A Schur complement for the quantum dimer model on a graph of eight sites and eleven bonds

The bonds ⟨ij⟩ are 1–2, 1–3, 2–4, 2–5, 3–4, 3–5, 3–6, 4–7, 5–7, 5–8, 6–8. The states are the coverings of all sites by disjoint bonds. Each way of re-pairing two dimers has amplitude −t, and adds v to the energy of the covering that allows it. Enclose the lowest eigenvalue E₀ for
  (a) t = 3; v = −2
  (b) t = 2; v = 5
  (c) t = 1; v = −3
  (d) t = 1; v = −4

Bounds, including intermediate ones, are rounded outwards (lower ones down, upper ones up). Percentages come from the rounded numbers as printed.

(a) No off-diagonal element is positive, so by Perron–Frobenius some ground state is nonnegative and has every symmetry. Up to the site permutation (1 7)(2 4)(3 5)(6 8), the amplitudes (with their weights) are ψ₁ on [1–2 3–4 5–7 6–8] (2), ψ₂ on [1–2 3–5 4–7 6–8] (1), ψ₃ on [1–2 3–6 4–7 5–8] (1), ψ₄ on [1–3 2–4 5–7 6–8] (1). The weight w counts the configurations that share an amplitude. H is symmetric for the squared norm Σ wψ², and ⟨H⟩ = Σ wψ(Hψ)/Σ wψ². On the amplitudes, H acts as
  (Hψ)₁ = −4ψ₁ − 3ψ₂ − 3ψ₄
  (Hψ)₂ = −6ψ₁ − 6ψ₂ − 3ψ₃
  (Hψ)₃ = −3ψ₂ − 2ψ₃
  (Hψ)₄ = −6ψ₁ − 4ψ₄

Single out ψ₂, which has the lowest diagonal entry. Call its index a, and write Hₐₖ for the coefficient of ψₖ in (Hψ)ₐ. The block Q of the other amplitudes has no positive off-diagonal element. So for any positive vector u, it exceeds the diagonal matrix of the ratios dₖ = (Qu)ₖ/uₖ by a sum of squares. Eliminating those amplitudes then proves H ≥ E, if E is below every dₖ and Σₖ HₐₖHₖₐ/(dₖ − E) ≤ Hₐₐ − E. With u = (1, …, 1) the ratios are −7, −2, −10, and E = −11.24 passes:
  18/(−7 + 11.24) + 9/(−2 + 11.24) ≤ 5.2194 ≤ −6 + 11.24 = 5.24.

With u = (8, 4, 7) the ratios are −53/8, −2, −76/7, and E = −11.06 passes:
  18/(−53/8 + 11.06) + 9/(−2 + 11.06) ≤ 5.0521 ≤ −6 + 11.06 = 5.06.

For an upper bound, ψ = (6, 9, 3, 5) has Hψ = (−66, −99, −33, −56) and ⟨H⟩ = (−792 − 891 − 99 − 280)/(72 + 81 + 9 + 25) = −2062/187 ≤ −11.0267. Second-order perturbation theory, Hₐₐ − Σₖ HₐₖHₖₐ/(Hₖₖ − Hₐₐ), gives −6 − 9 − 9/4 = −17.25, provably too low.

Hence −11.06 ≤ E₀ ≤ −11.0267, a gap of 0.66% of the trial energy's depth below the best unsymmetrized configuration (at −6). Numerically (uncertified) E₀ ≈ −11.0274, so the lower bound has 98% of the slack.

(b) Now
  (Hψ)₁ = 10ψ₁ − 2ψ₂ − 2ψ₄
  (Hψ)₂ = −4ψ₁ + 15ψ₂ − 2ψ₃
  (Hψ)₃ = −2ψ₂ + 5ψ₃
  (Hψ)₄ = −4ψ₁ + 10ψ₄

Single out ψ₃. With u = (1, …, 1) the ratios are 6, 11, 6, and E = 4.39 passes:
  4/(11 − 4.39) ≤ 0.6052 ≤ 5 − 4.39 = 0.61.

With u = (2, 3, 2) the ratios are 5, 37/3, 6, and E = 4.49 passes:
  4/(37/3 − 4.49) ≤ 0.5100 ≤ 5 − 4.49 = 0.51.

For an upper bound, ψ = (3, 6, 25, 2) has Hψ = (14, 28, 113, 8) and ⟨H⟩ = (84 + 168 + 2825 + 16)/(18 + 36 + 625 + 4) = 3093/683 ≤ 4.5286. Second-order perturbation theory gives 5 − 2/5 = 4.6, provably too high.

Hence 4.49 ≤ E₀ ≤ 4.5286, a gap of 8.2% of the trial energy's depth below the best unsymmetrized configuration (at 5). Numerically E₀ ≈ 4.5281, so the lower bound has 99% of the slack.

(c) Now
  (Hψ)₁ = −6ψ₁ − ψ₂ − ψ₄
  (Hψ)₂ = −2ψ₁ − 9ψ₂ − ψ₃
  (Hψ)₃ = −ψ₂ − 3ψ₃
  (Hψ)₄ = −2ψ₁ − 6ψ₄

Single out ψ₂. With u = (1, …, 1) the ratios are −7, −3, −8, and E = −9.85 passes:
  2/(−7 + 9.85) + 1/(−3 + 9.85) ≤ 0.8478 ≤ −9 + 9.85 = 0.85.

With u = (4, 2, 3) the ratios are −27/4, −3, −26/3, and E = −9.81 passes:
  2/(−27/4 + 9.81) + 1/(−3 + 9.81) ≤ 0.8005 ≤ −9 + 9.81 = 0.81.

For an upper bound, ψ = (4, 13, 2, 2) has Hψ = (−39, −127, −19, −20) and ⟨H⟩ = (−312 − 1651 − 38 − 40)/(32 + 169 + 4 + 4) = −2041/209 ≤ −9.7655. Second-order perturbation theory gives −9 − 2/3 − 1/6 ≈ −9.833, provably too low.

Hence −9.81 ≤ E₀ ≤ −9.7655, a gap of 5.8% of the trial energy's depth below the best unsymmetrized configuration (at −9). Numerically E₀ ≈ −9.7660, so the lower bound has 99% of the slack.

(d) Now
  (Hψ)₁ = −8ψ₁ − ψ₂ − ψ₄
  (Hψ)₂ = −2ψ₁ − 12ψ₂ − ψ₃
  (Hψ)₃ = −ψ₂ − 4ψ₃
  (Hψ)₄ = −2ψ₁ − 8ψ₄

Single out ψ₂. With u = (1, …, 1) the ratios are −9, −4, −10, and E = −12.67 passes:
  2/(−9 + 12.67) + 1/(−4 + 12.67) ≤ 0.6603 ≤ −12 + 12.67 = 0.67.

With u = (2, 1, 1) the ratios are −17/2, −4, −12, and E = −12.61 passes:
  2/(−17/2 + 12.61) + 1/(−4 + 12.61) ≤ 0.6028 ≤ −12 + 12.61 = 0.61.

For an upper bound, ψ = (4, 17, 2, 2) has Hψ = (−51, −214, −25, −24) and ⟨H⟩ = (−408 − 3638 − 50 − 48)/(32 + 289 + 4 + 4) = −592/47 ≤ −12.5957. Second-order perturbation theory gives −12 − 1/2 − 1/8 = −12.625, provably too low.

Hence −12.61 ≤ E₀ ≤ −12.5957, a gap of 2.4% of the trial energy's depth below the best unsymmetrized configuration (at −12). Numerically E₀ ≈ −12.5969, so the lower bound has 92% of the slack.